Density-matrix bounds for isocyanic acid (HNCO) as C–N–H bends, (4e, 4o)

The model geometry is planar Cs, with these bond lengths in Å: C–N 1.21; C–O 1.16; N–H 0.99. Angles: N–C–O 180°, H–N–C 133°. From there the angle C–N–H is set to θ = 90°, 105°, 120°, 135°, 150°, 165° and 180°, the two arms turning rigidly in the molecular plane. At each point H is the Coulomb Hamiltonian of 4 electrons in the 4 natural orbitals of a ¹A′ CASSCF/STO-3G solution, with 9 inner orbitals (8 a′, 1 a″) kept full. This finite model is defined by its integrals in double precision, and its lower bounds say nothing about the continuum.

Orbitals at 135° (Cs labels; main atomic weights):
1 (a″): nonbonding π; O 2p 68%, N 2p 30%
2 (a′): mixed; O 2p 67%, N 2p 21%
3 (a′): in-plane π*(C–N, C–O); C 2p 55%, O 2p 26%
4 (a″): π*(C–N, C–O); C 2p 54%, N 2p 26%

E(θ) is H's lowest singlet eigenvalue, in millihartree (mEh) from −165.489 hartree. The correlation energy will mean its depth below the restricted Hartree–Fock solution of H that is reached from Φ, the closed-shell determinant of these orbitals with most weight in that state. How do the lower bounds hold up along this path, and do MP2 or coupled cluster fall below them?

Energy bounds are rounded outwards (lower ones down, upper ones up), and MP2, CCSD and CCSD(T) energies towards E. The bounds' gaps, and the percentages that follow, come from the printed numbers.

⟨H⟩ is linear in the one- and two-electron density matrices (the moments), so its minimum under conditions that every state obeys is a lower bound, here certified in interval arithmetic. The minimizing moments are called the optimum. With annihilators a, occupations n = a†a and their total N, ⟨B†B⟩ ≥ 0 for any linear combination B of monomials aa (D), a†a† (Q) or a†a (G). For aaa (T1) or a†aa (T2), the three-electron terms cancel in ⟨B†B + BB†⟩ ≥ 0. The moments are spin-invariant, and obey the sum rules ⟨X(N − 4)⟩ = ⟨XS_z⟩ = 0 for X = 1 or a†a.

Full CI gives the trial state Ψ (¹A′), which is numerically exact, so the gaps below are the lower bounds' own slack.
θ | natural occupations | weight of Φ | correlation energy | E ≤
90° | 1.95 1.94 0.06 0.05 | 0.94 | 69.8 | −51.525
105° | 1.95 1.94 0.06 0.05 | 0.94 | 70.8 | −70.826
120° | 1.95 1.94 0.06 0.05 | 0.94 | 72.3 | −76.347
135° | 1.95 1.94 0.06 0.05 | 0.94 | 73.7 | −74.226
150° | 1.95 1.94 0.06 0.05 | 0.94 | 74.5 | −69.177
165° | 1.95 1.94 0.06 0.05 | 0.95 | 74.6 | −64.597
180° | 1.95 1.95 0.05 0.05 | 0.95 | 74.4 | −62.777

Lower bounds, with each gap as a share of the correlation energy:
θ | DQ | DQG | DQG+T1 | DQG+T1+T2
90° | −219.0 (240%) | −53.55 (2.9%) | −53.243 (2.5%) | −51.731 (0.30%)
105° | −241.8 (241%) | −72.93 (3.0%) | −72.624 (2.5%) | −71.057 (0.33%)
120° | −252.1 (243%) | −78.55 (3.0%) | −78.261 (2.6%) | −76.663 (0.44%)
135° | −254.1 (244%) | −76.52 (3.1%) | −76.27 (2.8%) | −74.667 (0.60%)
150° | −251.3 (244%) | −71.55 (3.2%) | −71.30 (2.8%) | −69.753 (0.77%)
165° | −247.1 (245%) | −66.97 (3.2%) | −66.72 (2.8%) | −65.224 (0.84%)
180° | −245.2 (245%) | −65.13 (3.2%) | −64.87 (2.8%) | −63.396 (0.83%)
mean seconds | 0.02 | 0.03 | 0.04 | 0.09

Next is the DQG optimum, uncertified. An eigenvalue is the least value of a condition's mean square over B with coefficients of norm 1 (– if above −10⁻⁵).
θ | DQG gap | largest difference from Ψ's occupations | T1 eigenvalue | T2 eigenvalue | gap closed by T1
90° | 2.025 | 0.0052 | −0.00087 | −0.0022 | 15%
105° | 2.104 | 0.0056 | −0.00089 | −0.0023 | 15%
120° | 2.203 | 0.0059 | −0.00080 | −0.0023 | 13%
135° | 2.294 | 0.0060 | −0.00065 | −0.0022 | 11%
150° | 2.373 | 0.0057 | −0.00057 | −0.0021 | 11%
165° | 2.373 | 0.0051 | −0.00051 | −0.0020 | 11%
180° | 2.353 | 0.0049 | −0.00049 | −0.0020 | 11%

At 90°, Ψ has the leading weights |2200⟩ 0.944, |1111⟩ 0.022, |2020⟩ 0.018 (digits are occupations of that point's natural orbitals, in order). The DQG optimum violates T1, for example on orbitals 1 [mixed π], 3 [in-plane π*(C–N, C–O)] and 4 [π*(C–N, C–O)]. Take B₁ = a₄↑a₃↑a₁↓ and B₂ = a₄↑a₃↓a₁↑ (braces are anticommutators).
rounded mean of | Ψ | DQG
{B₁†, B₁} = n₁↓n₃↑n₄↑ + (1−n₁↓)(1−n₃↑)(1−n₄↑) = 1 − n₁↓ − n₃↑ − n₄↑ + n₁↓n₃↑ + n₁↓n₄↑ + n₃↑n₄↑ | 0.00941 | 0.00875
{B₂†, B₂} = n₁↑n₃↓n₄↑ + (1−n₁↑)(1−n₃↓)(1−n₄↑) | 0.00049 | 0.00053
{B₁†, B₂} = [n₄↑ + (1−n₄↑)]a†₁↓a†₃↑a₃↓a₁↑ = a†₁↓a†₃↑a₃↓a₁↑ | 0.00203 | 0.00257
In the last column the cross term's size exceeds the Cauchy–Schwarz limit √(0.00875×0.00053) = 0.00215. For B = B₁ − 3B₂, ⟨B†B + BB†⟩ = 0.00875 + 9×0.00053 − 6×0.00257 = −0.00190, against 0.00164 in Ψ. Alone, this 2×2 block gives E ≥ −53.523, closing 1.3% of the gap.

At 135°, Ψ has the leading weights |2200⟩ 0.943, |1111⟩ 0.025, |2020⟩ 0.016. The DQG optimum violates T1, for example on orbitals 1 [nonbonding π], 2 [mixed], 3 [in-plane π*(C–N, C–O)] and 4 [π*(C–N, C–O)]. Take B₁ = a₄↑a₂↓a₂↑ and B₂ = a₃↓a₂↑a₁↑.
rounded mean of | Ψ | DQG
{B₁†, B₁} = n₂↑n₂↓n₄↑ + (1−n₂↑)(1−n₂↓)(1−n₄↑) = 1 − n₂↑ − n₂↓ − n₄↑ + n₂↑n₂↓ + n₂↑n₄↑ + n₂↓n₄↑ | 0.02950 | 0.03434
{B₂†, B₂} = n₁↑n₂↑n₃↓ + (1−n₁↑)(1−n₂↑)(1−n₃↓) | 0.00980 | 0.00950
{B₁†, B₂} = −[n₂↑ + (1−n₂↑)]a†₂↓a†₄↑a₃↓a₁↑ = −a†₂↓a†₄↑a₃↓a₁↑ | 0.01688 | 0.01843
In the last column the cross term's size exceeds the Cauchy–Schwarz limit √(0.03434×0.00950) = 0.01806. For B = B₁ − 2B₂, ⟨B†B + BB†⟩ = 0.03434 + 4×0.00950 − 4×0.01843 = −0.00138, against 0.00118 in Ψ. Alone, this 2×2 block gives E ≥ −76.46, closing 2.6% of the gap.

MP2, CCSD (iterated from the CISD amplitudes) and CCSD(T) are floating-point values for the same H, on the restricted Hartree–Fock solution that Φ relaxes to.
θ | HOMO–LUMO gap (hartree) | MP2 | CCSD | CCSD(T)
90° | 0.71 | −40.0 | −46.1 | −50.97
105° | 0.70 | −59.7 | −65.6 | −70.30
120° | 0.69 | −66.7 | −71.5 | −75.91
135° | 0.69 | −67.0 | −70.1 | −73.92
150° | 0.69 | −64.7 | −66.3 | −68.93
165° | 0.70 | −62.60 | −63.18 | −64.27
180° | 0.71 | −61.53 | −61.94 | −62.37
All the values shown lie above the upper bounds, and so above E.

One point's lower bound and another's upper bound enclose E(180°) − E(120°), which the trial energies put at 13.57.
conditions | at least | at most | width over that
DQG | −65.13 − (−76.347) = 11.217 | −62.777 − (−78.55) = 15.773 | 34%
DQG+T1 | −64.87 − (−76.347) = 11.477 | −62.777 − (−78.261) = 15.484 | 30%
DQG+T1+T2 | −63.396 − (−76.347) = 12.951 | −62.777 − (−76.663) = 13.886 | 6.9%
DQG+T1 proves that 120° is the lowest of these points in this orbital space, whereas DQG cannot rule out 135°.